Sharing out the kinetic energy in H₈⁷⁺ as a piece of the face-centred cubic lattice

Nuclei 1–8, each of charge 1, are fixed at (0,0,0), (0,0,2), (0,1,1), (1,0,1), (1,1,0), (1,1,2), (1,2,1) and (2,1,1), in units of 0.8/√2. An electron in ℝ³, at distances r₁, …, r₈ from them, has H = −½Δ − 1/r₁ − … − 1/r₈ in atomic units. How well do fragments of fewer than 8 nuclei bound its ground energy E from below?

Bounds are rounded outwards (lower ones down, upper ones up). Gaps, and the percentages of them closed, come from the printed bounds.

The point group C₂v makes the sites within {1,2}, {3,4}, {5,6} and {7,8} equivalent. The distances are
site | to 1 | to 2 | to 3 | to 4 | to 5 | to 6 | to 7 | to 8
1 | 0 | 1.13 | 0.8 | 0.8 | 0.8 | 1.39 | 1.39 | 1.39
3 | 0.8 | 0.8 | 0 | 0.8 | 0.8 | 0.8 | 0.8 | 1.13
5 | 0.8 | 1.39 | 0.8 | 0.8 | 0 | 1.13 | 0.8 | 0.8
7 | 1.39 | 1.39 | 0.8 | 1.13 | 0.8 | 0.8 | 0 | 0.8

If H is an average of Hamiltonians with charges on fewer sites, E is at least the average of their ground energies, since H's ground state is a trial state for each of these fragments. If each fragment's weight is shared among its images under C₂v, it's enough to match the total charges 2 on {1,2}, 2 on {3,4}, 2 on {5,6} and 2 on {7,8}. Single atoms do best with charge 8 each and the weights 1/4, 1/4, 1/4 and 1/4, which gives E ≥ −32. For more sites, a search with linear programs picks weights, and charges in steps of 0.5. Beyond pairs it skips some sets of sites, favouring the most spread out. Pairs are certified in spheroidal coordinates, larger fragments by Birman–Schwinger.

With nearest-neighbour pairs:
−½Δ − 4/r₁ − 4/r₅ (sites 0.8 apart) ≥ −14.14, weight 1/2
−½Δ − 4/r₃ − 4/r₇ (sites 0.8 apart) ≥ −14.14, weight 1/2
The charges add up: (1/2)(4) = 2 on {1,2}; (1/2)(4) = 2 on {3,4}; (1/2)(4) = 2 on {5,6}; (1/2)(4) = 2 on {7,8}. So E ≥ −(1/2)(14.14) − (1/2)(14.14) ≥ −14.14.

With all pairs:
−½Δ − 4/r₁ − 4/r₆ (sites 1.39 apart) ≥ −11.16, weight 1/2
−½Δ − 4/r₃ − 4/r₈ (sites 1.13 apart) ≥ −12.07, weight 1/2
The charges add up: (1/2)(4) = 2 on {1,2}; (1/2)(4) = 2 on {3,4}; (1/2)(4) = 2 on {5,6}; (1/2)(4) = 2 on {7,8}. So E ≥ −(1/2)(11.16) − (1/2)(12.07) ≥ −11.62.

With triples:
−½Δ − 2.5/r₁ − 2.5/r₃ − 3/r₈ (sites 0.8, 1.39, 1.13 apart) ≥ −9.68, weight 34/95
−½Δ − 2.5/r₁ − 2.5/r₅ − 3/r₆ (sites 0.8, 1.39, 1.13 apart) ≥ −9.68, weight 6/19
−½Δ − 3/r₁ − 2.5/r₆ − 2.5/r₇ (sites 1.39, 1.39, 0.8 apart) ≥ −9.29, weight 2/19
−½Δ − 2/r₃ − 3/r₄ − 3/r₇ (sites 0.8, 0.8, 1.13 apart) ≥ −10.81, weight 21/95
The charges add up: (34/95)(2.5) + (6/19)(2.5) + (2/19)(3) = 2 on {1,2}; (34/95)(2.5) + (21/95)(5) = 2 on {3,4}; (6/19)(5.5) + (2/19)(2.5) = 2 on {5,6}; (34/95)(3) + (2/19)(2.5) + (21/95)(3) = 2 on {7,8}. So E ≥ −(34/95)(9.68) − (6/19)(9.68) − (2/19)(9.29) − (21/95)(10.81) ≥ −9.89.

With quadruples:
−½Δ − 2/r₁ − 2/r₃ − 2/r₆ − 2/r₈ (sites 0.8, 1.39, 1.39, 0.8, 1.13, 0.8 apart) ≥ −9.32, weight 1
Its images average to H, so E ≥ −9.32.

All 8 nuclei together, with 11 Sturmian shells each, give −8.8195 ≤ E ≤ −8.8153 in 1.9 s. Gaps are measured from −8.8153.
fragments | site sets tried | lower | gap/(−E) | previous gap closed | added time
atoms | 4 | −32 | 263% | – | –
nearest-neighbour pairs | 7 | −14.14 | 60% | 77% | 0.2 s
all pairs | 12 | −11.62 | 32% | 47% | 0.3 s
triples | 16 | −9.89 | 12% | 62% | 23 s
quadruples | 13 | −9.32 | 5.7% | 53% | 15 s

By weight, the chosen pairs are 1.26 apart, against 0.974 over all 28 pairs. Searching again without one pair and its equivalents takes −11.62 to −12.14 for {3,8} and −12.07 for {1,6}. The pair bound lets each fragment choose its own state, with these uncertified moments:
state | ⟨−½Δ⟩ | ⟨1/r⟩ at 1,2 | ⟨1/r⟩ at 3,4 | ⟨1/r⟩ at 5,6 | ⟨1/r⟩ at 7,8
{1,6}, charges 4, 4 | 7.20 | 2.29 | – | 2.29 | –
{3,8}, charges 4, 4 | 6.99 | – | 2.38 | – | 2.38
all 8 | 2.4 | 1.17 | 1.64 | 1.46 | 1.32
On average they pay 7.10 of kinetic energy for 18.7 of attraction, where the real state pays 2.4 for 11.2.

The nuclei repel by at least 30.36, so the −14.14 from nearest-neighbour pairs, unlike the atoms' bound, puts this geometry above −0.5, the energy of hydrogen and 7 distant bare nuclei.